Choosing N-representability conditions beyond P, Q and G: one O–H σ bond and three lone pairs of the hydroperoxide ion with its O1–H bond stretched to 1.65 Å

The hydroperoxide ion (HO₂⁻, SMILES O[O-], with its heavy atoms numbered from the left), with its O1–H bond stretched from 0.96 to 1.65 Å. It lies in the xy plane. We keep 8 electrons in 7 localized RHF/6-31G orbitals, and freeze the other 10. Filled in the mean field: 1 = s(O1), 2 = pz(O1), 3 = σ(O1–H), 4 = p(O2). Empty: 5 = σ*(O1–H), 6 = outer pz(O1), 7 = outer sp(O1). Outer orbitals lie beyond the valence shells.

H = Σ h_pq E_pq + ½ Σ (pq|rs)(E_pq E_rs − δ_qr E_ps), where E_pq = a_p†a_q + b_p†b_q, and a and b annihilate up and down electrons. Our bounds are for this finite model, defined by these rounded integrals, with h_pq = h_qp, (pq|rs) = (qp|rs) = (rs|pq) and all others zero. Repulsion integrals under 12 were replaced by their mean field. All energies are in millihartree.
h11 = −4544, h22 = −4034, h33 = −3129, h44 = −2724, h55 = −3154, h66 = −2372, h77 = −2274, h13 = −170, h14 = −30, h15 = −35, h17 = 711, h26 = 777, h34 = 262, h35 = −903, h37 = −119, h45 = 136, h47 = 18, h57 = −29
(11|11) = 864, (11|22) = 757, (11|33) = 481, (11|44) = 308, (11|55) = 556, (11|66) = 619, (11|77) = 693, (22|22) = 800, (22|33) = 475, (22|44) = 333, (22|55) = 541, (22|66) = 651, (22|77) = 612, (33|33) = 515, (33|44) = 280, (33|55) = 518, (33|66) = 417, (33|77) = 415, (44|44) = 715, (44|55) = 319, (44|66) = 309, (44|77) = 285, (55|55) = 559, (55|66) = 464, (55|77) = 466, (66|66) = 574, (66|77) = 532, (77|77) = 602
(12|12) = 137, (13|13) = 53, (15|15) = 77, (16|16) = 37, (17|17) = 138, (23|23) = 20, (25|25) = 24, (26|26) = 155, (27|27) = 38, (35|35) = 192, (37|37) = 18, (45|45) = 41, (57|57) = 25, (67|67) = 78
(11|15) = −19, (11|17) = −208, (11|26) = −199, (11|34) = −49, (11|35) = 224, (11|37) = 28, (11|45) = −52, (22|13) = 13, (22|17) = −171, (22|26) = −213, (22|34) = −48, (22|35) = 207, (22|37) = 25, (22|45) = −45, (33|13) = 33, (33|15) = 39, (33|17) = −71, (33|26) = −80, (33|35) = 15, (33|37) = 13, (33|45) = −52, (33|57) = 16, (44|15) = −12, (44|17) = −21, (44|26) = −23, (44|35) = 54, (44|45) = 107, (44|47) = −18, (55|13) = 20, (55|15) = 26, (55|17) = −111, (55|26) = −123, (55|34) = −15, (55|35) = 62, (55|45) = −51, (55|57) = 13, (66|17) = −122, (66|26) = −148, (66|34) = −36, (66|35) = 153, (66|37) = 21, (66|45) = −33, (77|15) = −19, (77|17) = −133, (77|26) = −129, (77|34) = −36, (77|35) = 159, (77|37) = 21, (77|45) = −39
(12|16) = −40, (12|23) = 12, (12|27) = −22, (12|67) = 90, (13|14) = −12, (13|15) = 62, (13|57) = −15, (14|15) = −15, (15|57) = −18, (16|27) = 35, (16|67) = −15, (17|26) = 116, (17|34) = 15, (17|35) = −79, (17|37) = −12, (17|45) = 17, (23|25) = 20, (26|34) = 18, (26|35) = −88, (26|45) = 20, (34|35) = −42, (35|37) = 14, (35|57) = −22, (37|57) = 14

How cheaply can we bound the energy E of the lowest singlet to within 0.2? The variational 2-RDM (two-electron reduced density matrix) lower bound, or bootstrap, is a semidefinite program. Its unknowns are the one- and two-body moments (expectation values), and it minimizes ⟨H⟩ under conditions that the true state meets. The moments that it finds, the minimizer, need not be those of any state. They can be taken real, and averaged over spin rotations and the changes of orbitals' signs that leave H unchanged. We start with the sum rules ⟨N⟩ = 8, ⟨E_pq N⟩ = 8⟨E_pq⟩ and ⟨S²⟩ = 0, and with ⟨O†O⟩ ≥ 0 for every O that removes two electrons (the P condition), adds two (Q) or moves one (G). At each step we try further conditions, going on to larger ones, up to a limit, if none gains much. We shortlist them by their results, and from that list keep the cheapest that meets the target, or else the cheapest that gains at least two thirds as much as the best.

For orbital 1, say, α1 = a1†a1, β1 = b1†b1, α1′ = 1 − α1, n1 = E11, m1 = 2 − n1, S1 is its spin, and z1, s1 and d1 project on zero, single and double occupation. A configuration lists the number of electrons in each orbital. The upper bound comes from a trial state, here the lowest singlet eigenvector, at −15959.928. Its main configurations, with their weights rounded down, are 2222000 89.2%, 2202200 8.0%, 2211200 0.38%, 2112110 0.32%, 1212200 0.30%, 1122011 0.29%. Numbers are computed in floating point unless they are called proved. Proved bounds are rounded outwards. Unproved energies and gains can be off by 1 in their last digit, as we round them so that they add up. Working uses the printed numbers, an expectation value given without working uses the unrounded moments, and a 0 may be a small number rounded.

Step 1. P, Q and G give −15964.442, which leaves a gap of 4.514. We show a few of the moments, rounded, in units of 10⁻⁴. We mostly pick ones that differ a lot from the trial state's, or that a test below depends on.
moment | meaning | trial state | minimizer
d6 | outer pz(O1) doubly occupied | 35 | 51
m1n7 | holes in s(O1) times electrons in outer sp(O1) | 109 | 168
m2n5 | holes in pz(O1) times electrons in σ*(O1–H) | 89 | 178
n5n6 | electrons in σ*(O1–H) times electrons in outer pz(O1) | 74 | 178
n6n7 | electrons in outer pz(O1) times electrons in outer sp(O1) | 37 | 90
S2·S6 | spin correlation of pz(O1) and outer pz(O1) | −52 | −59
E61E72 | electrons from s(O1) to outer pz(O1) and from pz(O1) to outer sp(O1) | 120 | −23
Against the trial state, the minimizer changes the terms of H that move no electrons by +5.14. Among the others, it saves most on moving two electrons from s(O1) and pz(O1) to outer pz(O1) and outer sp(O1) (−2.70), then a pair from s(O1) to σ*(O1–H) (−2.47), then two electrons from pz(O1) and σ(O1–H) to σ*(O1–H) and outer pz(O1) (−2.43).
With K = n5 + n6 + n7 electrons excited, ⟨K(K − 1)⟩/⟨K⟩ would be 1 for double excitations alone. It is 1.04 in the trial state and 1.23 in the minimizer, whose excitations come in larger bunches.

Erdahl's T2 condition is ⟨O†O + OO†⟩ ≥ 0 for any sum O of products of a creator followed by two annihilators. The three-body terms cancel. The negative eigenvalues of the whole T2 matrix, over spin orbitals, add up to −4367 in those units, with most weight on products of the orbitals 3†17 (4%), 5†36 (3%), 3†35 (3%) and 1†35 (3%).

To find the numbered tests, we scan thousands of simple inequalities at the minimizer, and pick a few that it breaks, favouring short ones with a large estimated gain. For contrast, we sometimes add one that it meets.

(1) An odd number of electrons in pz(O1) leaves a net spin. With Y = m2 − 1 and T = S2 + 2 S6, Y + 2Tz is odd, so its square is at least 1, and averaging over rotations gives 3Y² + 4T² ≥ 3.
⟨Y²⟩ = ⟨1 − m2 + 2 z2⟩ = 10000 − 189 + 2(40) = 9891
⟨T²⟩ = ⟨¾ s2 + 3 s6 + 4 S2·S6⟩ = ¾(110) + 3(67) + 4(−59) = 47.5
⟨3Y² + 4T² − 3⟩ = 3(9891) + 4(47.5) − 30000 = −137, which is impossible. The trial state gives 96.

(2) This tests the amplitude for moving two electrons from σ(O1–H) and σ*(O1–H) to s(O1) and outer sp(O1) with the T2 operators u = E61a7, v = E21a1 and w = E63a5, writing (u,v) for ⟨u†v + vu†⟩.
(u,u) = ⟨n7 + ½ m1n6 − ½ m1n7 − ½ n6n7 − 2 S1·S6⟩ = 109 + ½(99) − ½(168) − ½(90) − 2(15) = −0.5, which is already impossible
(v,v) = ⟨½ m2 + z1 − ½ m1m2⟩ = ½(189) + 45 − ½(80) = 99.5
(w,w) = ⟨n5 − ½ m3n5 + ½ m3n6 − ½ n5n6 − 2 S3·S6⟩ = 1925 − ½(3483) + ½(146) − ½(178) − 2(9) = 149.5
(u,v) = ⟨−½ E21E76 − ½ E71E26⟩ = −½(−123) − ½(175) = −26
(u,w) = ⟨½ E13E75⟩ = ½(59) = 29.5
(v,w) = 0
For O = 4u + v − w, (O,O) = 16(−0.5) + 99.5 + 149.5 + 8(−26) − 8(29.5) − 2(0) = −203, which is impossible. The trial state gives 285. Mixing in 203/488 ≈ 42% of the trial state would repair it, so alone it can close at most that much of the gap.

T2′ extends T2 by letting each of its two squares add its own single annihilators, on any of the same orbitals, to O. Braces limit O to some orbitals. Three sets in braces give the orbitals for each of O's three factors. Doublet or quartet limits O to that spin. We can ask that a few orbitals have a positive reduced density matrix, with only the electron numbers and spins that the other orbitals can complete. Its higher moments are new unknowns, shared with any other condition on those orbitals.
A condition's cost is its number of Lagrange multipliers: one for an equation or inequality, and r(r + 1)/2 for each spin block with r rows, which makes 3724 for P, Q and G. Its least eigenvalue is that of its matrix at the current minimizer, in the moments' units, with a row for each distinct product of operators. Its gain is the rise in the bound when we add it and solve again. A density matrix has a row for each allowed state. Higher moments are chosen to make the least eigenvalue as large as possible, even where kept conditions share them.
To search for good orbitals for a type of condition, we estimate the gains of many choices, solve with up to three of the most promising, and list the best. Other candidates may just take the orbitals of a numbered test. In all we solve with 14 conditions, and list 8.
condition | cost | least eigenvalue | gain
(2) alone | 1 | – | 0.063
(2) with any coefficients | 6 | −12 | 0.067
T2 on {2,6} | 39 | −5.6 | 0.020
(1) for every choice of orbitals | 42 | – | 0.020
quartet T2 on {2,6,7} | 45 | −10 | 0.147
quartet T2 on {6,7}†{1,6,7}{2,6,7} | 78 | −9.2 | 0.148
density matrices of {1,3,7} and {1,5,7} | 210 | −1.8 | 0.672
T2′ on {1,3,5}†{1}{5,7} | 231 | −14 | 0.185
We keep the density matrices of {1,3,7} and {1,5,7}, and the gap falls to 3.842.

Step 2.
moment | meaning | trial state | minimizer
m1n6 | holes in s(O1) times electrons in outer pz(O1) | 42 | 91
m2n5 | holes in pz(O1) times electrons in σ*(O1–H) | 89 | 190
m2n6 | holes in pz(O1) times electrons in outer pz(O1) | 212 | 241
n5n6 | electrons in σ*(O1–H) times electrons in outer pz(O1) | 74 | 183
E62E53 | electrons from pz(O1) to outer pz(O1) and from σ(O1–H) to σ*(O1–H) | 1099 | 1233
⟨K(K − 1)⟩/⟨K⟩ is 1.20, against 1.04 in the trial state.

T1 is like T2, but for products of three annihilators. The negative eigenvalues of T1 add up to −610, led by 126 (10%), 357 (8%), 355 (5%) and 167 (5%). Those of T2 add up to −3260, led by 5†36 (4%), 3†35 (4%), 5†35 (3%) and 3†25 (3%).

(3) This tests the amplitude for moving two electrons from s(O1) and outer pz(O1) to pz(O1) and outer sp(O1) with the T1 operators u = b1a2a6 and v = a2b2a7.
(u,u) = ⟨β1α2α6 + β1′α2′α6′⟩ = ⟨½ n6 + ¼ m1m2 − ¼ m1n6 − ¼ m2n6 − ⅓ S1·S2 − ⅓ S1·S6 + ⅓ S2·S6⟩ = ½(169) + ¼(48) − ¼(91) − ¼(241) − ⅓(−20) − ⅓(19) + ⅓(−60) ≈ −6.2, which is already impossible
(v,v) = ⟨α2β2α7 + α2′β2′α7′⟩ = ⟨½ n7 + z2 − ½ m2n7⟩ = ½(105) + 45 − ½(61) = 67
(u,v) = ⟨−a7†b2†b1a6⟩ = ⟨−⅓ E21E76 − ⅙ E71E26⟩ = −⅓(−138) − ⅙(172) ≈ 17.3
For O = 3u − v, (O,O) = 9(−6.2) + 67 − 6(17.3) ≈ −93, which is impossible. The trial state gives 19.7.

(4) An odd number of electrons in s(O1), pz(O1) and outer pz(O1) leaves a net spin. With Y = m1 + m2 − n6 − 1 and T = S1 + S2 + S6, Y + 2Tz is odd, so 3Y² + 4T² ≥ 3.
⟨Y²⟩ = ⟨1 − m1 − m2 + 3 n6 + 2 z1 + 2 z2 + 2 d6 + 2 m1m2 − 2 m1n6 − 2 m2n6⟩ = 10000 − 152 − 190 + 3(169) + 2(35) + 2(45) + 2(47) + 2(48) − 2(91) − 2(241) = 9851
⟨T²⟩ = ⟨¾ s1 + ¾ s2 + ¾ s6 + 2 S1·S2 + 2 S1·S6 + 2 S2·S6⟩ = ¾(82) + ¾(99) + ¾(75) + 2(−20) + 2(19) + 2(−60) = 70
⟨3Y² + 4T² − 3⟩ = 3(9851) + 4(70) − 30000 = −167, which is impossible. The trial state gives 1.3.

We solve with 32 conditions, and list 12. From a long list like this one we also drop some at random, but never the best of all.
condition | cost | least eigenvalue | gain
(3) with any coefficients | 3 | −11 | 0.187
(4) for every choice of orbitals | 35 | – | 0.099
T2 on {2,6} | 39 | −2.6 | 0.006
quartet T2 on {1,2,6} | 45 | −7.6 | 0.063
T1 on {1,2,6,7} | 220 | −15 | 0.321
quartet T2 on {5,6,7}†{1,2}{2,5,6,7} | 231 | −8.7 | 0.217
quartet T2 on {1,2,6,7} | 300 | −10 | 0.258
density matrices of {1,2,6}, {1,3,5} and {1,3,6} | 315 | −1.1 | 0.252
density matrices of {1,2,6}, {1,3,5}, {1,3,6} and {2,6,7} | 420 | −1.1 | 0.306
quartet T2 on {1,2,3,5,6,7}†{1,6,7}{2,6,7} | 666 | −13 | 0.512
T1 on {1,2,5,6,7} | 875 | −15 | 0.760
density matrix of {1,2,6,7} | 902 | −0.39 | 1.123
We keep T1 on {1,2,5,6,7}, and the gap falls to 3.082.

Step 3.
moment | meaning | trial state | minimizer
m2n5 | holes in pz(O1) times electrons in σ*(O1–H) | 89 | 201
m3n6 | holes in σ(O1–H) times electrons in outer pz(O1) | 66 | 148
m3n7 | holes in σ(O1–H) times electrons in outer sp(O1) | 43 | 84
n5n6 | electrons in σ*(O1–H) times electrons in outer pz(O1) | 74 | 185
E61E72 | electrons from s(O1) to outer pz(O1) and from pz(O1) to outer sp(O1) | 120 | 45

The negative eigenvalues of T1 add up to −400, led by 255 (8%), 356 (7%), 336 (6%) and 355 (5%). Those of T2 add up to −2349, led by 5†36 (6%), 3†25 (5%), 3†35 (5%) and 5†35 (4%).

(5) This tests the amplitude for moving two electrons from pz(O1) and outer pz(O1) to s(O1) and outer sp(O1) with the T1 operators u = a1a3a7 and v = a2a3a6.
(u,u) = ⟨α1α3α7 + α1′α3′α7′⟩ = ⟨½ n7 + ¼ m1m3 − ¼ m1n7 − ¼ m3n7 + ⅓ S1·S3 + ⅓ S1·S7 + ⅓ S3·S7⟩ = ½(102) + ¼(94) − ¼(127) − ¼(84) + ⅓(−26) + ⅓(−36) + ⅓(2) = 1.75
(v,v) = ⟨α2α3α6 + α2′α3′α6′⟩ = ⟨½ n6 + ¼ m2m3 − ¼ m2n6 − ¼ m3n6 + ⅓ S2·S3 + ⅓ S2·S6 + ⅓ S3·S6⟩ = ½(166) + ¼(152) − ¼(246) − ¼(148) + ⅓(−5) + ⅓(−57) + ⅓(6) ≈ 3.8
(u,v) = ⟨a1†a7†a6a2⟩ = ⟨⅙ E12E76 − ⅙ E72E16⟩ = ⅙(−27) − ⅙(−5) ≈ −3.7
For O = 4u + 3v, (O,O) = 16(1.75) + 9(3.8) + 24(−3.7) = −26.6, which is impossible. The trial state gives 7.9.

(6) W = 3 S1·S7 − 5 S2·S7 vanishes unless outer sp(O1) has an unpaired electron. If only orbital 1 has one too, W ≥ −9/4, and if only 2 has, W ≥ −5/4. If both have, W is −½ in the quartet and −3 or 4 in the doublets. So W ≥ −3 s7.
⟨3 s7 + 3 S1·S7 − 5 S2·S7⟩ = 3(61) + 3(−36) − 5(13) = 10, so it holds. The trial state gives 29.1.

We solve with 30 conditions, and list 12.
condition | cost | least eigenvalue | gain
(5) with any coefficients | 3 | −1.2 | 0.020
(6) for every choice of orbitals | 210 | – | 0.000
density matrices of {1,2,3}, {1,3,5}, {2,5,6} and {3,4,5} | 420 | −0.25 | 0.025
T2 on {3,4,5} | 423 | −0.34 | 0.000
quartet T2 on {1,3,4,5,7} | 1275 | −19 | 0.583
quartet T2 on {1,2,3,5,7}†{1,5,6,7}{2,5,6,7} | 1275 | −5.8 | 0.301
density matrices of {1,3,4,5} and {1,3,5,7} | 1804 | −0.44 | 0.755
T2 on {1,3,5,7} | 2380 | −15 | 0.194
T1 on {1,2,3,5,6,7} | 2695 | −19 | 0.555
T2′ on {1,3,5,7} | 2928 | −18 | 0.233
all of T1 | 6958 | −32 | 1.409
T2′ on {1,2,3,5,7}†{3,6,7}{1,2,3,5} | 9668 | −21 | 0.698
We keep all of T1, and the gap falls to 1.673.

Step 4.
moment | meaning | trial state | minimizer
m2 | holes in pz(O1) | 156 | 179
m2m4 | holes in pz(O1) times holes in p(O2) | 7 | 26
m2n5 | holes in pz(O1) times electrons in σ*(O1–H) | 89 | 121
E62² | a pair from pz(O1) to outer pz(O1) | −1146 | −1185
E71E53 | electrons from s(O1) to outer sp(O1) and from σ(O1–H) to σ*(O1–H) | 815 | 860
Against the trial state, the minimizer changes the terms of H that move no electrons by +2.84. Among the others, it saves most on moving two electrons from s(O1) and σ(O1–H) to σ*(O1–H) and outer sp(O1) (−0.72), then a pair from pz(O1) to outer pz(O1) (−0.61), then a pair from σ(O1–H) to σ*(O1–H) (−0.55).

The negative eigenvalues of T2 add up to −521, led by 3†35 (6%), 5†35 (5%), 1†17 (3%) and 3†46 (3%).

We solve with 9 conditions, and list 8.
condition | cost | least eigenvalue | gain
density matrices of all pairs | 315 | 0 | 0.000
density matrices of {1,3,4,5} and {1,3,5,7} | 1804 | −0.08 | 0.260
T2′ on {3,4,5}†{1,5,7}{1,3,4,5,7} | 3079 | −3.7 | 0.087
quartet T2 on {1,2,3,4,5,7}†{1,3,4,5,6,7}{2,3,4,5,6,7} | 8001 | −5.1 | 0.399
T2 on {1,3,4,5,7} | 9150 | −5.0 | 0.195
T2′ on {1,3,4,5,7} | 10455 | −6.3 | 0.218
T2′ on {1,2,3,4,5,6}†{1,5,7}{1,2,3,5,6,7} | 18204 | −12 | 0.804
T2 on {1,2,3,4,5,6,7}†{1,3,4,5}{3,5,6,7} | 23492 | −18 | 0.544
We keep T2′ on {1,2,3,4,5,6}†{1,5,7}{1,2,3,5,6,7}, and the gap falls to 0.869.

Step 5.
moment | meaning | trial state | minimizer
m2m4 | holes in pz(O1) times holes in p(O2) | 7 | 22
m2n5 | holes in pz(O1) times electrons in σ*(O1–H) | 89 | 119
n5n6 | electrons in σ*(O1–H) times electrons in outer pz(O1) | 74 | 94
E62² | a pair from pz(O1) to outer pz(O1) | −1146 | −1173
E71E53 | electrons from s(O1) to outer sp(O1) and from σ(O1–H) to σ*(O1–H) | 815 | 852

The negative eigenvalues of T2 add up to −171, led by 3†35 (6%), 2†46 (5%), 6†26 (4%) and 3†47 (4%).

condition | cost | least eigenvalue | gain
density matrices of all pairs | 315 | 0 | 0.000
density matrices of {1,2,3,4} and {3,4,5,7} | 1804 | −0.04 | 0.047
T2 on {1,3,4,5,7} | 9150 | −2.1 | 0.015
quartet T2 | 10878 | −2.1 | 0.085
T2 on {1,2,3,4,5,6,7}†{1,3,4,5}{3,5,6,7} | 23492 | −4.4 | 0.063
all of T2 | 69874 | −8.1 | 0.756
The last addition has cut the gain of T2 on {1,3,4,5,7} from 0.195 to 0.015. We keep all of T2, and the gap falls to 0.113.

These five additions cost 96121, and meet the target. Leaving out each addition in turn would lose 0.000, 0.000, 0.003, 0.000 and 0.756. So T2′ on {1,2,3,4,5,6}†{1,5,7}{1,2,3,5,6,7}, the costliest that the target can spare, could now be dropped, which would save 18204 and leave a gap of 0.113. For comparison, P, Q and G would leave 1.680 with all of T1 at a cost of 6958, or 0.117 with all of T2′ at a cost of 74781.

For the conditions that we kept, the Lagrange multipliers write H as a constant plus terms with nonnegative expectation values (a sum-of-squares certificate, too long to print). Rounding them and the trial state, checking in exact arithmetic and rounding the result outwards proves −15960.042 ≤ E ≤ −15959.928.
Evaluating the certificate in the trial state shows where the remaining gap is, rounded so as to add up: 0.037 in G, 0.007 in all of T1 and 0.069 in all of T2. The other conditions have under 0.001 each.